Quantum free energy of an ion in a soft cubic cage at T = 1

With ħ and Boltzmann's constant 1, H = (p_x² + p_y² + p_z²)/2 + V on the whole of space, and V = −2x² − 2y² − 2z² + (x² + y² + z²)² + (1/4)x⁴ + (1/4)y⁴ + (1/4)z⁴. Bound F = −T ln Z, where Z = tr e^(−H/T).

Bounds are rounded outwards (lower ones down, upper ones up), and the gaps between them come from the printed numbers, unless stated otherwise.

Expanded, V = (5/4)x⁴ + 2x²y² + 2x²z² + (5/4)y⁴ + 2y²z² + (5/4)z⁴ − 2x² − 2y² − 2z².

Take a Gaussian state centred at 0 with covariances [1/3, 0, 0; 0, 1/3, 0; 0, 0, 1/3] in position and [4/3, 0, 0; 0, 4/3, 0; 0, 0, 4/3] in momentum. By Wick, ⟨x⁴⟩ = 1/3, ⟨x²y²⟩ = 1/9, ⟨x²z²⟩ = 1/9, ⟨y⁴⟩ = 1/3, ⟨y²z²⟩ = 1/9, ⟨z⁴⟩ = 1/3, ⟨x²⟩ = 1/3, ⟨y²⟩ = 1/3 and ⟨z²⟩ = 1/3, so ⟨H⟩ = 2 + 5/12 + 2/9 + 2/9 + 5/12 + 2/9 + 5/12 − 2/3 − 2/3 − 2/3 = 23/12. The covariances' product has eigenvalues (n + ½)² = 4/9, 4/9, 4/9, and those Bose occupations give the entropy S = Σ[(n + 1)ln(n + 1) − n ln n] ≈ 1.4354. Any state has ⟨H⟩ − TS ≥ F (Gibbs–Bogoliubov), so F ≤ 0.4813.

Oscillator states |n,m,l⟩ of frequencies 2, 2 and 2 have ⟨H⟩ = (15/32)n² + (1/2)nm + (1/2)nl + (15/32)m² + (1/2)ml + (15/32)l² + (31/32)n + (31/32)m + (31/32)l + 69/64, whose lowest values are 1.078, 2.516, 2.516, 2.516, 4.453, 4.453, 4.453. By Peierls's inequality their Boltzmann factors sum to at most Z, so all those with n, m, l ≤ 9 together give F ≤ 0.4367.

From below, V = (5/4)x² + (5/4)y² + (5/4)z² − 39/16 + P with P = (x² + y² + z² − 3/2)² + (1/4)(x² − 1/2)² + (1/4)(y² − 1/2)² + (1/4)(z² − 1/2)² ≥ 0. Dropping P lowers every level, and leaves a harmonic well with floor −39/16 and ω² = 5/2, 5/2, 5/2. The floor plus Σ T ln(2 sinh(ω/2T)), about −2.4375 + 0.5602 + 0.5602 + 0.5602, gives F ≥ −0.7569.

Another split, picked for its gap in a larger basis, is V = (31/4)x² + (31/4)y² + (31/4)z² − 351/16 + P with P = (x² + y² + z² − 9/2)² + (1/4)(x² − 3/2)² + (1/4)(y² − 3/2)² + (1/4)(z² − 3/2)². Now keep P, and let Π project on the harmonic well's states of few quanta. The levels of ΠHΠ bound F from above. Replacing P by the smaller PΠ(ΠPΠ)⁻¹ΠP (Bazley–Fox) bounds it from below, and changes only finitely many harmonic levels, so the rest sum exactly. Gaps are relative to the estimated mean energy above V's minimum, Δ ≈ 2.79.
quanta | states | F ≥ | F ≤ | gap/Δ | time
1 | 4 | −10.034 | 2.077 | 434% | <0.01 s
2 | 10 | −6.732 | 1.056 | 279% | 0.01 s
3 | 20 | −3.495 | 0.680 | 150% | 0.02 s
4 | 35 | −0.837 | 0.421 | 45% | 0.02 s
6 | 84 | 0.241 | 0.265 | 0.86% | 0.05 s
8 | 165 | 0.25380 | 0.25443 | 0.023% | 0.2 s
11 | 364 | 0.253924 | 0.253953 | 0.0010% | 0.8 s
14 | 680 | 0.2539293 | 0.2539308 | 5.4×10⁻⁵% | 3 s
With 84 states the first levels lie in [0.8854, 0.8858], [2.38, 2.42], [2.38, 2.42], [2.38, 2.42], [4.21, 4.24], [4.21, 4.24], [4.21, 4.24]. With the first split, 84 states would leave an unrounded gap of 2.0% of Δ. That split's harmonic bound beats the first row's lower bound.

These are the bounds on F over a range of temperatures, with each simple method's parameters chosen anew.
T | harmonic: F ≥ | 680 states | Gaussian: F ≤ | Peierls: F ≤
2 | −3.434 | [−2.043, −2.042] | −1.640 | −1.777
1 | −0.757 | [0.253, 0.254] | 0.482 | 0.437
1/2 | −0.038 | [0.814, 0.815] | 0.956 | 0.955
1/4 | 0.084 | [0.883, 0.884] | 1.006 | 1.002